Bounds from concavity in the Hubbard model on a chain with four-rings and four sites per cell at n = 1

Spin-½ electrons move on an infinite one-dimensional lattice with sites A, B, C and D in each cell. Each cell's bonds, with the far end's cell offset in brackets, are of four types:
  α: A–D, C–D
  β: B–D
  γ: A–B(1), B–C(1)
  δ: B–B(1)
Coordination numbers are 2 for A and C, 5 for B, and 3 for D.

  H = −Σ_bonds t T_ij + Σ_sites (U/2) q_i²,

with T_ij = Σ_σ (c†_iσ c_jσ + h.c.) and q_i = n_i − 1. Here t = 1 and U = 1. There is n = 1 electron per site, and e is the ground-state energy per site. What do energy bounds at other values of U prove about w = ⟨∂H/∂U⟩ per site, in any ground state at U = 1?

Bounds on e and w are rounded outwards (lower ones down, upper ones up). Gaps come from the printed numbers.

Here w = 0.25⟨q_i² on A and C⟩ + 0.125⟨q_i² on B⟩ + 0.125⟨q_i² on D⟩, averaged over equivalent terms. The ground state at U = 1 is a trial state at any other U, so e(U) ≤ e(1) + (U − 1)w. A lower bound at a larger U therefore limits w from below, and one at a smaller U from above.

Lower bounds come from Anderson's argument. In a symmetry-averaged state equivalent terms have equal means, so one cell of H has the same mean as any cluster operator h with the same total coefficient for each type of term. That mean is at least the lowest level of h over all particle numbers. The equivalent sites are A ~ C. The coefficients are optimized on the sites A0 B0 D0 B1, and then on A0 B0 A1 B1 C1 D1 B2 C2, there with T_ij and S_i·S_j allowed on further pairs (S_i the spin at i), in 4 s a point. Sites are named by position, so B1 is site B of cell 1. Upper bounds are from matrix-product states of bond dimension up to 56. The gap between the two is given relative to the energy that the upper bound gains over uncorrelated sites, filled at random so as to minimize just the on-site terms. These have energy 0.

At U = 1, with sites numbered from 1 as listed, the coefficients on four sites round to
  h = −2 T_13 − T_23 − 2 T_14 − T_24 + q_1² − 0.09 q_2² + 0.59 q_4² + 0.5 q_3².
With 0, 1, 2, … electrons the lowest levels are about 2.00, −1.85, −5.24, −5.525, −5.524, −5.525, −5.24, −1.85, 2.00. The proved minimum gives e ≥ −5.5250/4 ≥ −1.382.

At U = 2, the coefficients on four sites round to
  h = −2 T_13 − T_23 − 2 T_14 − T_24 + 2 q_1² − 0.21 q_2² + 1.21 q_4² + q_3².
The levels are about 4.00, −0.60, −4.26, −4.858, −4.859, −4.858, −4.26, −0.60, 4.00. The proved minimum gives e ≥ −4.8593/4 ≥ −1.215.

The table's other lower bounds, including all those on 8 sites, come from separate certificates that are not shown. Unless stated otherwise, what follows uses the better lower bound in each row.
U | lower bound, 4 sites | lower bound, 8 sites | upper bound | gap
0 | −1.582 | −1.534 | – | –
0.25 | −1.528 | −1.473 | – | –
0.5 | −1.477 | −1.414 | −1.269 | 11%
0.75 | −1.428 | −1.357 | – | –
1 | −1.382 | −1.302 | −1.161 | 12%
1.5 | −1.294 | −1.199 | – | –
2 | −1.215 | −1.104 | −0.969 | 14%
3 | −1.080 | −0.937 | – | –
4 | −0.968 | −0.798 | – | –

The chords from U = 1 are:
  to 0: w ≤ (−1.161 + 1.534) ≤ 0.373
  to 0.25: w ≤ (−1.161 + 1.473)/0.75 ≤ 0.416
  to 0.5: w ≤ (−1.161 + 1.414)/0.5 ≤ 0.506
  to 0.75: w ≤ (−1.161 + 1.357)/0.25 ≤ 0.784
  to 1.5: w ≥ (−1.199 + 1.161)/0.5 ≥ −0.076
  to 2: w ≥ (−1.104 + 1.161) ≥ 0.057
  to 3: w ≥ (−0.937 + 1.161)/2 ≥ 0.112
  to 4: w ≥ (−0.798 + 1.161)/3 ≥ 0.121
So 0.121 ≤ w ≤ 0.373, from U = 4 and 0. The trial state has 0.210 (uncertified). With four sites the range is 0.064 to 0.421. The short chord to 1.5 is not the best, and over so small a step the gap 0.141 amounts to 0.28 in w.

At U = 0.5 the best chords go to 4 and 0: w ≥ (−0.798 + 1.269)/3.5 ≥ 0.134 and w ≤ (−1.269 + 1.534)/0.5 ≤ 0.530, against 0.232 in the trial state.
At U = 2 the best chords go to 4 and 0: w ≥ (−0.798 + 0.969)/2 ≥ 0.085 and w ≤ (−0.969 + 1.534)/2 ≤ 0.283, against 0.173 in the trial state.
These two ranges overlap, so they do not prove that w changes at all. Concavity also fills in the table: e(1.25) is at least the average of −1.302 and −1.199, so at least −1.251, and at most −1.161 + 0.25 × (0.373) ≤ −1.067.